Ternary alloy on the strained honeycomb lattice: how to share the energy among clusters

The infinite strained honeycomb lattice has sites (0,0), (0,2), repeated with periods (1,3) and (−1,3), with metric R² = 4x² + y². Each site holds an atom X, Y or Z. An X or Y has the energy −μ, and a pair of them has V, labelled by its symmetry class and species. Z has no energy.

class | R² | example | pairs per site
1 | 4 | (0,0) to (0,2) | 1/2
2 | 5 | (1,−1) to (0,0) | 1

Bound the ground-state energy per site, E₀, for (V₁_XX, V₁_YY, V₁_XY, V₂_XX, V₂_YY, V₂_XY, μ_X, μ_Y) = (4, −2, 1, −3, 1, 1, 1, 1), (6, −5, 4, 1, 4, 1, 2, 5) and (3, 1, −2, 2, 1, 2, 2, 2).

With θ and P the fractions of sites and of ordered pairs that hold those species, the energy per site is E = (1/2)V₁_XX P₁_XX + (1/2)V₁_YY P₁_YY + V₁_XY P₁_XY + V₂_XX P₂_XX + V₂_YY P₂_YY + 2V₂_XY P₂_XY − μ_X θ_X − μ_Y θ_Y. If a cluster's energy ε averages to E over its symmetry images, then E₀ ≥ min ε. Equal shares divide each coefficient by the number of such terms in the cluster. Optimized shares, from a linear program, move weight between terms that are congruent under the lattice's symmetries. Consistent marginals also allow differences of congruent products that are not in H, which average to zero too. Every bound is checked exactly on all states. The clusters need not be nested, and a site's letter also stands for its value.

sites | cluster | terms in θ_X, θ_Y, P₁_XX, P₁_YY, P₁_XY, P₂_XX, P₂_YY, P₂_XY | states up to symmetry
4 | a (−1,−1), b (1,−1), c (0,0), d (0,2) | 4, 4, 1, 1, 2, 2, 2, 4 | 54
6 | a (1,−1), b (0,0), c (2,0), d (0,2), e (2,2), f (1,3) | 6, 6, 2, 2, 4, 4, 4, 8 | 216

For (4, −2, 1, −3, 1, 1, 1, 1), take species X everywhere. Its moments (θ_X, θ_Y, P₁_XX, P₁_YY, P₁_XY, P₂_XX, P₂_YY, P₂_XY) are (1, 0, 1, 0, 0, 1, 0, 0), so E₀ ≤ −2. The table gives a lowest state of each cluster under equal shares, and its lower bounds. Gaps, in brackets, are relative to the ordering energy (a uniformly random configuration’s energy minus this one’s), −4/9 + 2 = 14/9. Consistent marginals gain nothing over optimized shares on these clusters.

sites | lowest state | equal | optimized
4 | XXXZ | −15/4 (113%) | −2
6 | XZZXXX | −13/6 (11%) | −2

So E₀ = −2. On 4 sites equal shares pick XXXZ, which, averaged over the cluster's symmetries, gives ⟨cˣ⟩ = 1 but ⟨dˣ⟩ = 0 (aˣ is 1 if a holds X, and otherwise 0), although these are congruent.

For (6, −5, 4, 1, 4, 1, 2, 5), take species Y where x ≡ 0 mod 2; otherwise species Z (4-site cell). Its moments are (0, 1/2, 0, 1/2, 0, 0, 0, 0), so E₀ ≤ −15/4. Gaps, in brackets, are relative to the ordering energy, −19/18 + 15/4 = 97/36. Consistent marginals gain nothing over optimized shares on these clusters.

sites | lowest state | equal | optimized
4 | ZZYY | −5 (46%) | −15/4
6 | ZYYYYZ | −35/6 (77%) | −15/4

So E₀ = −15/4. On 4 sites equal shares pick ZZYY, which gives ⟨aʸ⟩ = 0 but ⟨dʸ⟩ = 1.

For (3, 1, −2, 2, 1, 2, 2, 2), take species Y where y ≡ 0, 8 mod 9; species X for 2, 6; otherwise species Z (6-site cell). Its moments are (1/3, 1/3, 0, 0, 1/3, 0, 1/3, 0), so E₀ ≤ −5/3. Gaps, in brackets, are relative to the ordering energy, −5/9 + 5/3 = 10/9. Consistent marginals gain nothing over optimized shares on these clusters.

sites | lowest state | equal | optimized
4 | ZZXY | −2 (30%) | −5/3
6 | ZXXYYZ | −7/3 (60%) | −5/3

So E₀ = −5/3. On 4 sites equal shares pick ZZXY, which gives ⟨cʸ⟩ = 0 but ⟨dʸ⟩ = 1.

The linear programs took 0.06 s on 4 sites and 0.08 s on 6 sites.